Boundary terms in a cluster bound for the site-dependent Hubbard model on the Lieb lattice at n = 1

Spin-½ electrons move on an infinite two-dimensional lattice with sites A, B and C in each cell. Each cell's bonds, with the far end's cell offset in brackets, are A–B, A–C, B–A(1,0), C–A(0,1). Coordination numbers are 4 for A, and 2 for B and C.

  H = −Σ_bonds t T_ij + Σ_sites (U/2) q_i²,

with T_ij = Σ_σ (c†_iσ c_jσ + h.c.) and q_i = n_i − 1. Here t = 1; U = 4 on A; U = 0 on B and C. There is n = 1 electron per site, and e is the ground-state energy per site.

Take the cluster A00 B00 C00 A01 A10, with sites numbered 1 to 5 in that order. Sites are named by position, so B10 is site B of cell (1,0). Which equalities between the means of equivalent operators raise its lower bound on e most, starting from equal weights?

Bounds are rounded outwards (lower ones down, upper ones up). Gaps and percentages come from the printed numbers.

Averaging a ground state over the lattice's symmetries keeps its energy and gives equivalent terms equal means. The equivalent sites are B ~ C. So if a cluster operator h has the same total coefficient, for each type of term, as one cell of H, then 3e = ⟨h⟩, which is at least the lowest level λ of h over all sectors of particle number and Sᶻ. Particle–hole symmetry makes a chemical potential unnecessary. A cluster's means refer to the lowest state of h, or to a mixture if there are several. The cluster has the bonds 12 13 25 34. Equal weights give
  h = −(T_12 + T_13 + T_25 + T_34) + (2/3)(q_1² + q_4² + q_5²),
and e ≥ −1.5554. The largest sector has 100 states. Some of the means that should agree are (uncertified)
  q_1² 0.379, q_4² 0.346;
  T_12 1.148, T_25 1.541.

Upper bounds come from trial states. Uncorrelated sites, filled at random so as to minimize just the on-site terms, have energy 0. A Hartree–Fock state with no appreciable local spins and about equal densities on equivalent sites gives e ≤ −0.9440. Separate strips holding 15/16 of the bonds, in matrix-product states of bond dimension 120, give e ≤ −0.8907. A gap is the distance from a lower bound to −0.9440, relative to the energy 0.9440 gained over the uncorrelated sites.

If operators F and G are equivalent in the lattice, a multiple of F − G may be added to h, and the best one forces ⟨F⟩ = ⟨G⟩. Below, operators are averaged over the permutations generated by (2 3)(4 5). We write S_i for the spin at i, P_ij = c†_i↑ c†_i↓ c_j↓ c_j↑ + h.c. and Y_ij = Σ_σ (c†_iσ c_jσ + h.c.)(n_i,−σ − n_j,−σ)². For the five types of operator whose means disagree most, among simple ones on up to three orbitals, imposing just the most violated relation gives
  Y_25 − Y_12, with mean 0.486: e ≥ −1.5186;
  T_25 − T_12, with mean 0.393: e ≥ −1.5263;
  q_1² T_25 − q_4² T_13, with mean 0.219: e ≥ −1.5248;
  S_1·S_2 − S_2·S_5, with mean 0.127: e ≥ −1.5282;
  P_25 − P_12, with mean 0.110: e ≥ −1.5384.
Each step below makes such trials and keeps the best, reoptimizing all coefficients. An arrow is a translation, and ~ another symmetry.
step | F | G | their sites | ⟨F⟩, ⟨G⟩ before | both after | lower bound | its rise as a share of the starting gap
1 | Y_25 | Y_12 | B00 A10 ~ A00 B00 | 1.304, 0.818 | 0.994 | −1.5186 | 6.0%
2 | q_1² T_25 | q_4² T_13 | A00 B00 A10 ~ A01 A00 C00 | 0.562, 0.317 | 0.467 | −1.4895 | 4.8%
3 | T_25 | T_12 | B00 A10 ~ A00 B00 | 1.318, 1.297 | 1.304 | −1.4881 | 0.2%
4 | S_2·S_5 | S_1·S_2 | B00 A10 ~ A00 B00 | −0.186, −0.201 | −0.196 | −1.4873 | 0.1%
5 | q_1² | q_4² | A00 → A01 | 0.387, 0.373 | 0.389 | −1.4837 | 0.6%

Steps 1, 2 and 4 bring in operators that h did not contain. Rounded to three decimals, the final certificate adds to h
  0.154(Y_25 − Y_12) − 0.067(q_1² T_25 − q_4² T_13) + 0.991(T_25 − T_12) + 1.155(S_2·S_5 − S_1·S_2) + 1.547(q_1² − q_4²).
With 0, 1, 2, … electrons the lowest levels are about 2.00, −1.47, −3.41, −3.90, −4.451, −4.451, −4.451, −3.90, −3.41, −1.47, 2.00. The proved minimum gives e ≥ −4.4510/3 ≥ −1.4837.

Optimizing the weights of H's terms imposes 2 relations and gives −1.4921. Whole families, with X_ij = Σ_σ (c†_iσ c_jσ + h.c.)(n_i,−σ − ½), add to that:
family | more relations | lower bound | share of that gap closed
+ S_i·S_j | 1 | −1.4840 | 1.5%
+ P_ij | 1 | −1.4851 | 1.3%
+ q_i q_j | 1 | −1.4859 | 1.1%
+ X_ij | 1 | −1.4871 | 0.9%
+ q_k² T_ij | 1 | −1.4879 | 0.8%
+ q_i² q_j² | 1 | −1.4914 | 0.1%
+ Y_ij | 1 | −1.4918 | 0.1%
+ the families on up to two orbitals together | 6 | −1.4835 | 1.6%
+ the families on up to three orbitals together | 8 | −1.4834 | 1.6%
The single families' largest mismatches at the optimized weights are S_2·S_5 −0.172 against S_1·S_2 −0.210; P_25 0.213 against P_12 0.175; q_1 q_2 −0.175 against q_2 q_5 −0.213; X_41 0.091 against X_14 0.033; q_1² T_25 0.469 against q_4² T_13 0.430; q_2² q_5² 0.237 against q_1² q_2² 0.228; Y_25 0.967 against Y_12 0.955.
The family q_k² S_i·S_j, with one relation, gains next to nothing alone and has no row. The last row took 0.1 s from a warm start, and the five chosen relations reach 99.6% of its gain over their starting point.

The gap 0.5394 of the best bound splits among the terms of H by the difference of their uncertified means:
term | coefficient per site | mean in the bound | in the best trial state | part of the gap
q_i² on A | 2/3 | 0.389 | 0.500 | 0.074
T_ij | −4/3 | 1.307 | 0.958 | 0.465

Result: −1.4834 ≤ e ≤ −0.9440, a gap of 57%. The lower bound comes from adding the families on up to three orbitals together, by a separate certificate that is not shown.